Temple and Schur bounds for Mn₄Cr as a 5-site fragment of the triangular lattice

Sites 1, 2, 3, 4 are Mn²⁺ (s = 5/2); site 5 is Cr³⁺ (s = 3/2). H = Σ J Sᵢ·Sⱼ over 6 bonds (model values, cm⁻¹):
J = 8 on 3–5, 4–5
J = 2 on 1–2, 2–3, 2–4, 3–4
Bound E(S), the lowest energy of total spin S, and find the ground state's spin.

Bounds are rounded outwards (lower ones down, upper ones up), and the squared elements w and the terms of Schur's sum are rounded up. Errors and differences come from the printed numbers.

With S(…) summing spins, H is H₀ = 2 S₃·S₄ + 8 S(3,4)·S₅ + 2 S(1,3,4,5)·S₂ plus V = −2 S₂·S₅. If S(3,4), S(3,4,5) and S(1,3,4,5) have spins a, b and c, H₀ has Kambe's levels ε = −3 a(a+1) + 4 b(b+1) − c(c+1) + S(S+1) − 41.25. Also −2 S₂·S₅ ≥ −2×(5/2)×(3/2) = −7.5.

By Weyl, a sector's nth level is at least its nth ε − 7.5; ρ is this bound for n = 2. Its first Kambe state has ⟨H⟩ = η ≥ E, where each bond of V adds J × projection factors × the dot product of the groups it joins. V's squared elements w to other states follow from 6j symbols, and only nonzero ones are listed. Temple gives E ≥ η − Σw/(ρ − η) if η < ρ. The Schur complement gives E ≥ L if L < ρ and Σ w/(ε − 7.5 − L) ≤ η − L.

S = 7/2, 90 multiplets: (a, b, c) = (5, 7/2, 6) at ε = −94.5, (5, 7/2, 5) at −82.5, (4, 5/2, 5) at −80.5, (5, 7/2, 4) at −72.5, …
  η = −94.5 − 2×(−7/36)×(−35/2) = −3647/36, between −101.30556 and −101.30555, and ρ = −90.
  To (5, 7/2, 5) at −82.5: w = 2²×15925/57024 < 1.1171
  To (5, 9/2, 6) at −58.5: w = 2²×175/162 < 4.321
  To (5, 9/2, 5) at −46.5: w = 2²×35/3564 < 0.039282
  Temple: E ≥ −101.30556 − 5.477382/11.30555 ≥ −101.791.
  Schur: L = −101.525 works, as 1.1171/11.525 + 4.321/35.525 + 0.039282/47.525 ≤ 0.09693 + 0.12164 + 0.00083 = 0.2194 ≤ 0.21944.

S = 5/2, 84 multiplets: (a, b, c) = (5, 7/2, 5) at ε = −89.5, (4, 5/2, 5) at −87.5, (5, 7/2, 4) at −79.5, (4, 5/2, 4) at −77.5, …
  η = −89.5 − 2×(−37/180)×(−15) = −287/3, between −95.6667 and −95.6666, and ρ = −95.
  To (5, 7/2, 4) at −79.5: w = 2²×4/9 < 1.778
  To (5, 9/2, 5) at −53.5: w = 2²×91/45 < 8.089
  To (5, 9/2, 4) at −43.5: w = 2²×1/45 < 0.08889
  Temple: E ≥ −95.6667 − 9.95589/0.6666 ≥ −110.603, worse than Weyl's −97.
  Schur: L = −96.095 works, as 1.778/9.095 + 8.089/35.095 + 0.08889/45.095 ≤ 0.1955 + 0.2305 + 0.002 = 0.428 ≤ 0.4283.

Diagonalization certifies −101.46856 ≤ E(7/2) ≤ −101.46855. Errors from that upper end, relative to η − E ≈ −101.30555 + 101.46855 = 0.163, with Schur and Ritz keeping the lowest Kambe states exactly:
  Weyl: ≥ −102 (326%)
  Temple: ≥ −101.791 (198%)
  1 state: ≥ −101.525 (35%), ≤ −101.30555 (100%)
  2 to 3 states: ≥ −101.485 (10%), ≤ −101.384 (52%)
  5 states: ≥ −101.485 (10%), ≤ −101.385 (51%)
  9 states: ≥ −101.485 (10%), ≤ −101.385 (51%)
  19 states: ≥ −101.46892 (0.23%), ≤ −101.4664 (1.3%)
Second-order perturbation theory, −101.30555 − 1.1171/12 − 4.321/36 − 0.039282/48 ≈ −101.519, is too low by 31% of η − E.

For other spins Weyl gives E(9/2) ≥ −93 from (5, 7/2, 6), E(3/2) ≥ −92 from (5, 7/2, 4), E(1/2) ≥ −87 from (5, 7/2, 3), and no less for the rest. So S = 7/2 is lowest, by between −96.095 + 101.46855 = 5.37355 and −95.6666 + 101.46856 = 5.80196 cm⁻¹.